Grand potential of free fermions on a three-dimensional net with coordination 4 and 6 at T = 1/2

The infinite net has sites A, B and C in each cell (r₁,r₂,r₃). The bonds are A–A(1,0,0), A–B, A–C, A–C(0,0,−1), A–C(0,1,−1), B–C, B–C(0,1,0), B–C(0,1,−1) and their translates, where a bare letter means cell 0. Spinless fermions hop with the one-particle matrix h, whose elements are −1 on every bond, at zero chemical potential. With Boltzmann's constant 1, bound W = −T ln 2 − Ω, where Ω is the grand potential per site.

Bounds are rounded outwards (lower ones down, upper ones up), and the gaps between them come from the printed numbers.

Over h's eigenvalues ε, Ω = ⟨ε⟩/2 − T⟨ln 2cosh(ε/2T)⟩. So W is the mean of g(x) = (1/2) ln cosh(√x) over the spectrum of x = h². As a sum of T ln(1 + x/ν²) over Matsubara frequencies ν, g has derivatives of alternating sign. The largest absolute row sum of h is 6, so x ≤ 36.

Summing the squares in a row of hᵏ gives the diagonal of h²ᵏ.
At A, h²: 6×1² = 6; h⁴: 6² + 3×2² + 22×1² = 70; h⁶: 3×13² + 2×11² + 9² + 4×4² + 36×2² + 24×1² = 1062; h⁸: 70² + 34² + 2×32² + 6×25² + 2×21² + 6×20² + 2×19² + 2×18² + 2×16² + 2×14² + 12² + 4×8² + 14×6² + 20×4² + 40×3² + 22×2² + 24×1² = 19106.
At B, h²: 4×1² = 4; h⁴: 4² + 3×2² + 14×1² = 42; h⁶: 3×11² + 9² + 4×4² + 24×2² + 18×1² = 622; h⁸: 42² + 34² + 2×32² + 2×21² + 8×19² + 2×18² + 2×14² + 12² + 2×8² + 14×6² + 10×4² + 16×3² + 36×2² + 34×1² = 11036.
At C, h²: 6×1² = 6; h⁴: 6² + 6×2² + 12×1² = 72; h⁶: 3×13² + 3×11² + 7×4² + 2×3² + 18×2² + 32×1² = 1104; h⁸: 72² + 6×36² + 4×21² + 6×20² + 2×18² + 2×12² + 6×8² + 20×6² + 12×4² + 22×3² + 18×2² + 48×1² = 19674.

For k = 0, 1, …, the moments mₖ = ⟨xᵏ⟩ begin 1, 16/3, 184/3, 2788/3, 49816/3, 331352, 21434956/3, 488900960/3. The means of (36 − x)xᵏ begin 92/3, 392/3, 3836/3, 50552/3, 266440, 14351060/3.

A Gauss, Radau or Lobatto rule replaces the spectrum by a few weighted nodes with the same moments up to order K, fixing none, one or both ends of x's range as nodes. The others are the roots of a polynomial that is orthogonal under the weight which vanishes at those ends. The rule integrates a Hermite interpolant of g, whose remainder has one sign, so rules with a node at 0 give lower bounds and the others upper bounds.
K = 1: Lobatto gives (23/27) g(0) + (4/27) g(36), so W ≥ 0.393.
   Gauss gives g(16/3), so W ≤ 0.814.
K = 2: Radau gives (37/69) g(0) + (32/69) g(23/2), so W ≥ 0.625.
   Radau gives 0.9662 g(98/23) + (37/1095) g(36) ≈ 0.670 + 0.090, so W ≤ 0.760.
K = 3: Lobatto gives (593/1233) g(0) + 0.5094 g(137/14) + (32/3303) g(36) ≈ 0 + 0.6207 + 0.0257, so W ≥ 0.646.
   Gauss, from the roots of 74x² − 1355x + 2688, gives 0.77729 g(2.2636) + 0.22271 g(16.047) ≈ 0.334 + 0.369, so W ≤ 0.703.
K = 4: Radau, from the roots of 224x² − 5918x + 29025, gives 0.3859 g(0) + 0.5143 g(6.507) + 0.09976 g(19.91) ≈ 0 + 0.479 + 0.188, so W ≥ 0.667.
   Radau, from the roots of 4151x² − 65564x + 106281, gives 0.7179 g(1.834) + 0.2785 g(13.96) + 0.003584 g(36) ≈ 0.260 + 0.424 + 0.010, so W ≤ 0.694.
K = 5: Lobatto, from the roots of 318843x² − 7463498x + 31917926, gives 0.3579 g(0) + 0.5027 g(5.631) + 0.1380 g(17.78) + 0.001382 g(36) ≈ 0 + 0.424 + 0.243 + 0.004, so W ≥ 0.671.
   Gauss, from the roots of 100809x³ − 3388402x² + 26338930x − 26337468, gives 0.5978 g(1.170) + 0.3509 g(9.912) + 0.05130 g(22.53) ≈ 0.149 + 0.431 + 0.104, so W ≤ 0.684.

Gaps are relative to the last row's midpoint, W ≈ 0.678, and some odd K are skipped.
K | W ≥ | W ≤ | gap/W
6 | 0.6753 | 0.6817 | 0.94%
7 | 0.6762 | 0.6794 | 0.47%
8 | 0.6773 | 0.6790 | 0.25%
10 | 0.67781 | 0.67825 | 0.065%
12 | 0.67794 | 0.67807 | 0.019%
14 | 0.677982 | 0.678016 | 0.0050%
These rules and 14 exact moments took 0.3 s. The high-temperature series begins 4/3 − 23/9 + 1394/135 − 105859/1890 ≈ −46.91, with growing terms. Over a range of T, K = 8 gives:
T | W ≥ | W ≤
2 | 0.301026 | 0.301027
1 | 0.493691 | 0.493712
1/2 | 0.6773 | 0.6790
1/4 | 0.798 | 0.813
1/8 | 0.863 | 0.895

Now reverse the hopping's sign on the bond B–C and its translates.
At A, h²: 6×1² = 6; h⁴: 6² + 2² + 22×1² = 62; h⁶: 4×11² + 2×9² + 22×2² + 24×1² = 758.
At B, h²: 4×1² = 4; h⁴: 4² + 2² + 14×1² = 34; h⁶: 3×9² + 7² + 10×2² + 18×1² = 350.
At C, h²: 6×1² = 6; h⁴: 6² + 2×2² + 12×1² = 56; h⁶: 2×11² + 3×9² + 7² + 2×3² + 10×2² + 32×1² = 624.
The moments become 1, 16/3, 152/3, 1732/3, 7368, 102072, …, first differing at m₂. With the same K for both models, it takes K = 4 to prove that this lowers Ω, by W ≥ 0.699 against the old bound, W ≤ 0.694.